Moment hierarchy for the spin-1/2 Heisenberg model on a bond-depleted body-centred cubic lattice, J = (1, 1, 1)

Spins 1/2 sit on an infinite body-centred cubic lattice with 1/2 of its bonds removed. Its 3D cell has four sites (A1, A2, B1, B2), and A2(1,0,0) is A2 shifted by (1,0,0) cells. Each cell's eight bonds form three symmetry classes:
class 1, J₁ = 1: A1–A2(1,0,0), A1–A2(1,−1,0) (making chains)
class 2, J₂ = 1: A1–A2, A1–A2(0,−1,0) (making chains)
class 3, J₃ = 1: A1–B1(0,−1,−1), A1–B2, A2–B1, A2–B2(1,0,−1) (making chains)
H = Σ J Sᵢ·Sⱼ counts each bond once, with ħ = 1. Bound the ground-state energy per site, e.

Bounds and proved ranges are rounded outwards (lower ends down, upper ends up), and a tiny safety margin can shift even round values. Gaps and percentages come from the printed numbers.

Let c₁, c₂, c₃ be the means of ⟨S·S⟩ over each class. Then e = 0.5 c₁ + 0.5 c₂ + c₃. Squares give a first bound. Their four-spin terms cancel by S×S = iS, and an unbonded pair is given its extreme S·S.
Let S be A1's spin, and L₁ the sum over A2(1,0,0), A2(1,−1,0), L₂ the sum over A2, A2(0,−1,0) and L₃ the sum over B1(0,−1,−1), B2. For U = −2.66 S − 0.22 L₁ − 0.22 L₂ − 0.5 L₃ + iS×(0.44 L₁ + 0.44 L₂ + L₃) and V = 1.33 + S·(0.44 L₁ + 0.44 L₂ + L₃),
  0 ≤ U†·U + V² = 7.0756 + 4.2944 S·L₁ + 4.2944 S·L₂ + 8.64 S·L₃ + 0.1936 L₁² + 0.3872 L₁·L₂ + 0.88 L₁·L₃ + 0.1936 L₂² + 0.88 L₂·L₃ + L₃².
On average S·L₁ = 2c₁, S·L₂ = 2c₂, S·L₃ = 2c₃, L₁² ≤ 2, L₁·L₂ ≤ 1, L₁·L₃ ≤ 1, L₂² ≤ 2, L₂·L₃ ≤ 1 and L₃² ≤ 2, so 8.5888 c₁ + 8.5888 c₂ + 17.28 c₃ ≥ −11.9972.
Multiplying by 0.05787 gives e ≥ −0.69428 + R, with the remainder R = 0.00297 c₁ + 0.00297 c₂ + 0.000007 c₃ (rounded away from zero). Since c₁ ≥ −3/4, c₂ ≥ −3/4 and c₃ ≥ −3/4, R ≥ −0.00447. So e ≥ −0.6988.

Any state bounds e from above. These repeat a unit along the given cell vectors, perhaps with commuting or disjoint gates on top, so that interval arithmetic can evaluate them on the infinite lattice.
optimized unit | repeated by | e ≤
eight unentangled spins | (1,0,0) (1,−1,−2) (0,1,0) | −0.5 + 10⁻⁶
eight spins with 16 commuting gates exp(−iθSᶻSᶻ), one a bond, in local axes | (1,0,0) (1,−1,−2) (0,1,0) | −0.6173
one 16-site cluster | (1,1,0) (1,−1,0) (1,−1,−2) | −0.5749
two 12-site clusters joined by five 4-site and one 3-site gate | (2,−1,0) (1,1,0) (1,−1,−2) | −0.6144

The matrix ⟨P†Q⟩ over any list of operators is positive semidefinite in every state. A ground state averaged over symmetries keeps its energy, so entries can be equated under translations and 8 point operations, and many vanish or coincide by spin symmetries and time reversal. Optimizing over the remaining entries, or moments, is a semidefinite program, whose dual certificate is verified in interval arithmetic. Lists are centred on A1 and B1, with 1 included, and reach is the sum of an operator's sites' distances from the centre, in bonds. For example, with A1, A2(1,0,0), A2 as sites 0 to 2, the matrix's real part, summed over components, includes
P \ Q | S₀ | S₁ | S₂ | iS₀×S₁ | iS₀×S₂
S₀ | 3/4 | c₁ | c₂ | −c₁ | −c₂
S₁ | c₁ | 3/4 | ⟨S₁·S₂⟩ | c₁ | 0
S₂ | c₂ | ⟨S₁·S₂⟩ | 3/4 | 0 | c₂
iS₀×S₁ | −c₁ | c₁ | 0 | 3/8 − (1/2)c₁ | (1/2)⟨S₁·S₂⟩
iS₀×S₂ | −c₂ | 0 | c₂ | (1/2)⟨S₁·S₂⟩ | 3/8 − (1/2)c₂

rung | operators added (how many at each centre) | moments | e ≥ | relative gap to −0.6173 | uncertified c₁, c₂, c₃ | seconds
1 | Sᵢ to reach 1 (7+3) | 10 | −1.5001 | 143% | −0.75, −0.75, −0.75 | <0.1
2 | Sᵢ to reach 3 (71+47) | 186 | −1.5001 | 143% | −0.75, −0.75, −0.75 | 0.1
3 | Sᵢ·Sⱼ on bonds to reach 3 (28+12) | 260 | −0.9657 | 56% | −0.45, −0.45, −0.52 | 0.2
4 | Sᵢ×Sⱼ on bonds to reach 3 (28+12) | 407 | −0.6734 | 9.1% | −0.29, −0.29, −0.38 | 0.3
5 | rank-2 SᵢSⱼ on bonds to reach 3 (28+12) | 407 | −0.6734 | 9.1% | −0.29, −0.29, −0.38 | 0.3
6 | products of spins two steps apart to reach 2 (99+33) | 1037 | −0.6508 | 5.4% | −0.27, −0.27, −0.38 | 1
7 | three-spin products to reach 2 (60+4) | 1357 | −0.6505 | 5.4% | −0.27, −0.27, −0.38 | 2
8 | Sᵢ to reach 4 (161+117); Sᵢ×Sⱼ on bonds to reach 5 (82+54) | 4058 | −0.6450 | 4.5% | −0.27, −0.27, −0.37 | 29
Rank 2 is the symmetric traceless part of the tensor product, and pairs two steps apart get all three products. Three-spin products live on connected triples, as Sᵢ(Sⱼ·Sₖ) and Sᵢ·(Sⱼ×Sₖ). The levels of a two-arm star require 2c₃ ≥ −1, but rungs 1, 2 and 3 have −1.50, −1.50 and −1.04. Rung 4 has −0.76.

Starting from rung 7's −0.6505, each group of operators is either dropped or extended by one shell, and the extensions' gains were used to choose rung 8:
operators | e ≥ if dropped | next reach (how many) | moments | e ≥ if extended
Sᵢ | −0.6659 | 4 (161+117) | 2748 | −0.6472
Sᵢ·Sⱼ on bonds | −0.6507 | 5 (82+54) | 2019 | −0.6505
Sᵢ×Sⱼ on bonds | −0.6600 | 5 (82+54) | 2667 | −0.6476
rank-2 SᵢSⱼ on bonds | −0.6505 | not run | – | –
products of spins two steps apart | −0.6606 | not run | – | –
three-spin products | −0.6508 | 3 (148+44) | 2020 | −0.6490
Dropping Sᵢ costs most, 0.0154 or 46% of that rung's gap. Of the extensions that were run, that of Sᵢ gains most, 0.0033 or 9.9% of that rung's gap. Adding Sᵢ·Sⱼ on bonds gained 0.5344 at first, but only 0.0002 of that is lost by dropping them now.

Rung 8 raises the −0.6988 worked out above to −0.6450, with a separate certificate that isn't printed. So −0.6450 ≤ e ≤ −0.6173, which is 0.1173 to 0.1450 below the unentangled state's −0.5. Quantum Monte Carlo on 1152 sites at temperature 1/40 gives an uncertified −0.6276 ± 0.0001, 63% of the way from the lower bound to the upper. Minimizing and maximizing a mean under rung 7 and e ≤ −0.6173 bounds it too.
symmetry-averaged mean | rung 8, uncertified | best trial state | proved range
c₁ | −0.270 | −0.267 | −0.372 to −0.131
c₂ | −0.270 | −0.267 | −0.372 to −0.129
c₃ | −0.375 | −0.350 | −0.443 to −0.290
S·S on A1–B1 (2 steps) | 0.206 | not run | 0.076 to 0.246
S·S on A1–A1(1,0,0) (2 steps) | 0.189 | not run | 0.036 to 0.248
S·S on A1–B2(1,0,0) (3 steps) | −0.203 | not run | −0.325 to 0.006
S·S on A1–A1(0,0,1) (3 steps) | −0.177 | not run | not run
S·S on A1–A2(0,0,1) (4 steps) | 0.180 | not run | not run

At other values of the spin S, rung 7 and a state with commuting gates, its repeating unit and angles chosen afresh for each row, give these bounds, beside the rung's uncertified means, all divided by S²:
S | e/S² ≥ | e/S² ≤ | relative gap | c₁ | c₂ | c₃ | S·S on A1–B1
1 | −2.2812 | −2.2210 | 2.7% | −1.05 | −1.05 | −1.23 | 0.92
3/2 | −2.1826 | −2.1444 | 1.8% | −1.04 | −1.04 | −1.14 | 0.95
2 | −2.1351 | −2.1073 | 1.3% | −1.03 | −1.03 | −1.11 | 0.96
5/2 | −2.1072 | −2.0853 | 1.1% | −1.02 | −1.02 | −1.08 | 0.97
3 | −2.0888 | −2.0708 | 0.87% | −1.02 | −1.02 | −1.07 | 0.98